Frustrating spins 1/2 on a doubly bridged pair of triangles

All 6 sites have spin s = 1/2. H = Σ J Sᵢ·Sⱼ over 8 bonds:
J = 2 on 2–5, 3–4
J = 1 on 1–2, 1–3, 4–6, 5–6
J = x on 2–3, 4–5
As x rises from 0, bound the first point x* at which the ground state's total spin changes.

Bounds are rounded outwards (lower ones down, upper ones up), and the intercepts and slopes of the states' lines are rounded up.

Write H = A + xB. For x ≤ 0, Lieb–Mattis applies to the sublattices {1,4,5} and {2,3,6}, of spins 3×1/2 = 3/2 and 3×1/2 = 3/2, so S = 0. Let E be the lowest energy with S = 0, and F that of the other 3 sectors. Certified diagonalization (<0.1 s) gives, at x = 0:
S | multiplets | energy ≥ | slope ⟨B⟩ ≤
0 | 5 | −3.856 | 0.274
1 | 9 | −3.261 | 0.118
2 | 5 | −0.781 | 0.501
3 | 1 | 1.999 | 0.501

Split B into solvable pieces:
  S₂·S₃ ≥ −(1/2)×(1/2 + 1) = −0.75; likewise S₄·S₅
So B ≥ −2×0.75 = −1.5. By Weyl, F ≥ −3.261 − 1.5x while E's state at x = 0 gives E ≤ −3.855 + 0.274x, so x* ≥ 0.594/1.774 ≥ 0.334.

E and F are concave, so they lie above their chords and below their states' lines ⟨A⟩ + x⟨B⟩. The spin holds while one of E's lines is under F's chords, and has changed once one of F's lines is under E's chords.
x = 2: E ≥ −4.178 with line −2.602 − 0.787x, and F ≥ −4.045 (S = 1) with line −2.147 − 0.948x.
  −3.855 + 0.274x minus F's chord is −0.594 at 0 and 0.738 at 2, so x* ≥ 2×0.594/1.332 ≥ 0.89.
x = 1: E ≥ −3.737 with line −3.636 − 0.099x, and F ≥ −3.365 (S = 1) with line −2.986 − 0.377x.
  [0, 1] is safe: at worst, at 1, −3.735 < −3.365.
  [1, 2] is safe: at worst, where two of E's lines meet at 1.034/0.688, −3.784 < −3.707.

So S = 0 for every x up to 2, and x* is larger, if it exists. Classical spins start to cant near 0.500. Further diagonalization finds a ground state with S = 0 at x = 3, 5 and 10.